The dipole moment μ_y of trimethylamine from energy bounds alone

Trimethylamine, C₃H₉N, has the SMILES CN(C)C, whose order numbers its heavy atoms. The conformer taken has these (x, y, z) in Å and their images under x → −x: C1 (1.20, 0.04, −0.69), N2 (0, 0.47, 0), C4 (0, 0.04, 1.39), H on C1 (1.20, 0.43, −1.72), H on C1 (2.09, 0.43, −0.18), H on C1 (1.30, −1.06, −0.75), H on C4 (0, −1.06, 1.50), H on C4 (0.89, 0.43, 1.90). Ĥ is the Coulomb Hamiltonian of 8 electrons (26 more are frozen) in 7 orbitals: 5a″² 6a″² 10a′² 11a′² of Hartree–Fock (RHF) in cc-pVDZ, and the span of their 3 most occupied MP2 natural virtuals. Its rounded integrals define a finite-basis problem, not the continuum one. Energies are in mEh, with totals counted from E(RHF) = −173.282 Eh. The Fock levels are 5a″ −512 (49% on H), 6a″ −499 (35% on H), 10a′ −496 (35% on H), 11a′ −349 (69% on N2), 12a′ 687 (44% on N2), 7a″ 688 (44% on N2) and 13a′ 870. Percentages are uncertified weights of orbitals on atoms (all H together) and, below, of vectors in excitations i → a of the RHF determinant (only the largest are listed).

ψ is the lowest of 254 ¹A′ states (in Cs), and A is the dipole moment μ_y, Σqy over all charges q, about the centre of nuclear charge (in D). Operators are projected on these states. Enclose ⟨A⟩ in ψ from the concavity of the lowest energy of Ĥ + λA, using a sharp floor under the second level and these trial states, found anew at each λ in fixed orbitals: configuration interaction truncated by excitation rank. Bounds are rounded outwards. Widths are taken from the printed bounds; other table entries, intermediate steps and diagnostics use unrounded values.

As exceptions, the worked example's bounds on ⟨A⟩, its δ, each λ* and ratios quoted in the text come from the printed numbers. The Ritz bound U is rounded up, and Temple's L down.

Shell by shell, RHF gives 4.3253 (frozen electrons) − 2×0.6432 (5a″) − 2×0.6238 (6a″) − 2×0.6505 (10a′) − 2×0.5604 (11a′) ≈ −0.631. A's spectrum lies between A₋ = −7.1 and A₊ = 4.6. With ψ as a trial state, the lowest ¹A′ level of Ĥ + λ(A + 0.6) obeys E₀(λ) ≤ E₀(0) + λ(⟨A⟩ + 0.6). So ⟨A⟩ is enclosed by a Ritz bound U ≥ E₀(0) and Temple's L = E − σ²/(β − E) ≤ E₀(±λ), where E and σ are a trial state's mean energy and spread. β is the second level (at λ = 0, 98% 11a′ → 12a′) rounded down, and is proved by an untimed Cholesky factorization after lifting the lowest state. λ is in mEh per D.

CISDT (131 functions) has U = −19.580. At λ = 10, L = −20.6019 − 21.378²/(624 + 20.6019) ≈ −21.311, so ⟨A⟩ ≥ −0.6 + (−21.311 + 19.580)/10 ≈ −0.78. At λ = −10, L = −19.4066 − 18.933²/(629 + 19.4066) ≈ −19.960, so ⟨A⟩ ≤ −0.6 + (−19.580 + 19.960)/10 ≈ −0.56.
λ | E | σ | β | L | ⟨A⟩
−50 | −27.198 | 12.1 | 632 | −27.419 | ≤ −0.44
−20 | −20.080 | 17.4 | 631 | −20.546 | ≤ −0.55
−10 | −19.407 | 18.9 | 629 | −19.960 | ≤ −0.56
−5 | −19.388 | 19.6 | 628 | −19.983 | ≤ −0.51
−2 | −19.478 | 20.0 | 628 | −20.098 | ≤ −0.34
0 | −19.581 | 20.3 | 627 | −20.217 | –
2 | −19.717 | 20.5 | 627 | −20.368 | ≥ −1.00
5 | −19.986 | 20.9 | 626 | −20.659 | ≥ −0.82
10 | −20.602 | 21.4 | 624 | −21.311 | ≥ −0.78
20 | −22.467 | 22.2 | 621 | −23.237 | ≥ −0.79
50 | −33.108 | 23.2 | 607 | −33.950 | ≥ −0.89

Summed over excited states, the uncertified curvature −E₀″(0) is χ = 2×0.277²/848 (39% 11a′ → 13a′) + 2×2.10²/1077 (59% 11a′ → 13a′) + … ≈ 0.00845. If the uncertainty δ = U − L(0) = 0.637 and χ stayed constant, ±λ would give a width of 2δ/λ + χλ, which is least, 0.21, at λ* = √(1.274/0.00845) ≈ 12. Of the actual 0.22, rounding aside, about 50% comes from the errors of L, 40% from curvature and the rest from the error of U. Upper bounds E cannot replace L: doing so at λ = ±0.2 would claim [−0.66064, −0.65895], and miss the true −0.66104.

For each trial space, trying round λ in a range set by λ*, the excitation gap and A's spread, and with the width in units of 0.0305, the distance from RHF's −0.6305 to the uncertified true −0.6610:
trial | dimension | ms each | δ | λ* | best λ tried | lower | upper | width
RHF | 1 | <0.1 | 63 | 120 | ±100 | −2.4 | 1.0 | 110
CISD | 49 | 0.3 | 1.4 | 18 | ±20 | −0.80 | −0.46 | 11
CISDT | 131 | 0.9 | 0.64 | 12 | ±10 | −0.78 | −0.56 | 7.2
CISDTQ | 218 | 2 | 0.022 | 2.3 | ±2 | −0.681 | −0.640 | 1.3
CISDTQ5 | 248 | 3 | 0.00030 | 0.27 | ±0.2 | −0.6635 | −0.6586 | 0.16

From CISDT to CISDTQ5, δ shrinks 2100-fold and the width 45-fold. The RHF value, −0.63051, is first excluded by CISDTQ, and CISDTQ5 proves that correlation in this space lowers ⟨A⟩ by 0.0280 to 0.0330 D. ⟨A⟩ is negative, as CISD is the first to prove. Of the uncertified shift, −0.0305, changes of occupation (chiefly 10a′ −0.004, 11a′ −0.011, 12a′ +0.005, 7a″ +0.005 and 13a′ +0.010) supply −0.0045. The other −0.0260 is off-diagonal, A_pq times the density matrix, with its largest terms from 10a′–12a′ (2×0.867×(−0.00861) ≈ −0.015), 6a″–7a″ (2×0.861×(−0.00834) ≈ −0.014) and 11a′–13a′ (2×1.17×0.00138 ≈ 0.0032).

Varying N2–C4 (moving its two sides rigidly), with new orbitals but λ kept near its best value above, CISDTQ5 gives:
N2–C4 | RHF value | β − U | δ | λ | lower | upper
1.45 Å | −0.631 | 647 | 0.00030 | ±0.2 | −0.6635 | −0.6586
1.70 Å | −0.849 | 456 | 0.0014 | ±0.5 | −0.8780 | −0.8682
2.00 Å | −1.027 | 275 | 0.0060 | ±1 | −1.038 | −1.015
2.30 Å | −1.127 | 181 | 0.021 | ±1 | −1.126 | −1.071

So ⟨A⟩ falls at each step from 1.45 Å to 2.30 Å.